One qubit and two modes with tilted and longitudinal coupling

With Pauli matrices X, Y, Z and untruncated oscillators a and b, in units of a's quantum,
H = 0.5Z + a†a + 1.5b†b + (0.4X + 0.2Z)(a + a†) + 0.4Z(b + b†).
Bound the ground energy E from below, by sums of squares and by constraints on the ground state's moments.

Bounds are rounded outwards (lower ones down, upper ones up). Gaps and percentages come from the printed numbers, unless stated otherwise.

H is real. A Ritz state with up to 6 quanta gives E ≤ −0.72522826, which is S ≈ 0.225 below the uncoupled level at −0.500. Dropping the squares A†A with A = 0.4X + 0.2Z + a and 1.5A†A with A = (4/15)Z + b leaves −23/75 + 0.5Z, so E ≥ −0.8067, a gap of 0.36 S.

Any other squares A†A may be dropped too, if what remains acts on the qubit alone. Letting A combine a, a†, b, b† and qubit operators of the same symmetry gives −0.7386, closing 84% of that gap. Further terms in A, the best pair first, with the runners-up in brackets:
Xa and Xa†: −0.7292, 95% closed (in their place, the pair with iYa would reach about −0.7313 and that with iYb −0.7313).
Zb and Zb†: −0.7264, 99% closed (in their place, the pair with iYb would reach about −0.7272 and that with iYa −0.7279).
iYa and iYa†: −0.72600, 99% closed (in their place, the pair with Xb would reach about −0.72615 and that with iYb −0.72631).
Za and Za†: −0.72548, 99.7% closed (in their place, the pair with Xb would reach about −0.72587 and that with iYb −0.72599).

Pruned and rounded, such a certificate is H = R + Σ Qᵢⱼvᵢ†vⱼ, with Q positive semidefinite and given by its lower triangle:
v = (X, iY, Z, a, a†, b),
Q = [0.329; −0.25, 0.229; 0.05, 0, 0.153; 0.317, −0.082, 0.206, 0.969; 0.083, −0.082, −0.006, 0, 0.031; 0, 0, 0.4, 0, 0, 1.5].
Expanding reproduces H's terms with oscillators, here up to adjoints:
Xa: 0.317 + 0.083 = 0.4
Za: 0.206 − 0.006 = 0.2
Zb: 0.4
a†a: 0.969 + 0.031 = 1
b†b: 1.5
iYa: 0.082 − 0.082 = 0
What remains is R = −0.742, so E ≥ −0.742. This short version closes 79% of the first gap.

Allowing every A that is linear in the oscillators is the same as minimizing ⟨H⟩ over moments of degree 2 with all ⟨A†A⟩ ≥ 0, and gives −0.72548. An eigenstate also has ⟨[H, O]⟩ = 0, which that optimum violates. Of the most violated cases, these four gain most, with shares from unrounded bounds:
[H, Za] = −0.2 − 0.4iY − Za − 0.8i(Ya² + Ya†a) has the mean 0.0026. Imposed alone, it closes 1.9% of what is left.
[H, Zb] = −0.4 − 1.5Zb − 0.8i(Yab + Ya†b) has the mean 0.0018. Imposed alone, it closes under 1% of what is left.
[H, iYa] = 0.2X − 0.4Z + Xa − iYa + 0.4(Xa² + Xa†a) − 0.8(Za² + Za†a − Xab − Xb†a) has the mean 0.0025. Imposed alone, it closes under 1% of what is left.
[H, iYb] = 0.4X + Xb − 1.5iYb + 0.4(Xab + Xa†b) − 0.8(Zab + Za†b − Xb² − Xb†b) has the mean 0.0011. Imposed alone, it closes under 1% of what is left.
A ground state has ⟨O†[H, O]⟩ ≥ 0 as well, since O cannot lower its energy. The cases that limit the fourth moments are
O = a²: ⟨0.8Xa†²a + 0.4Za†²a + 2a†²a²⟩ ≤ 0.
O = ab: ⟨0.4(Za†b†a + Xa†b†b) + 0.2Za†b†b + 2.5a†b†ab⟩ ≤ 0.
O = b²: ⟨0.8Zb†²b + 3b†²b²⟩ ≤ 0.

In the table O runs over the products whose commutator fits the degree, and ⟨Oᵢ†[H, Oⱼ]⟩ is a positive matrix.
constraints | moments | lower bound | gap/S | time
degree 2: squares | 32 | −0.72548 | 0.0011 | 10 ms
and [H, O] | 32 | −0.72543 | 9.0e-4 | 20 ms
and O†[H, O] | 32 | −0.72543 | 9.0e-4 | 30 ms
degree 4: squares alone | 145 | −0.72548 | 0.0011 | 80 ms
and O†[H, O] for O = a², ab, b² | 145 | −0.7252312 | 1.3e-5 | 70 ms
and [H, O] | 145 | −0.7252296 | 6.0e-6 | 90 ms
and O†[H, O] | 145 | −0.72522828 | 8.9e-8 | 0.1 s
Squares of degree 4 alone gain nothing, as their quartic terms cannot cancel. The solver's residuals are bounded with the ground state's ‖aᵏψ‖ ≤ 0.6ᵏ and ‖bᵏψ‖ ≤ (4/15)ᵏ, which follow from taking those powers for O. Maximizing ⟨H⟩ under the last row's constraints gives E ≤ −0.7252282 with no trial state.

With ⟨H⟩ held below the Ritz bound, the sixth row encloses these moments of the equal mixture of ground states:
moment | first row's optimum (uncertified) | proved
⟨Z⟩ | −0.931 | [−0.9315, −0.9314]
⟨Xa⟩ | −0.207 | [−0.2056, −0.2055]
⟨Za⟩ | −0.221 | [−0.2210, −0.2209]
⟨Zb⟩ | −0.246 | [−0.2453, −0.2452]
⟨a²⟩ | 0.127 | [0.1263, 0.1264]
⟨a†a⟩ | 0.095 | [0.0946, 0.0947]
⟨b†b⟩ | 0.063 | [0.0632, 0.0633]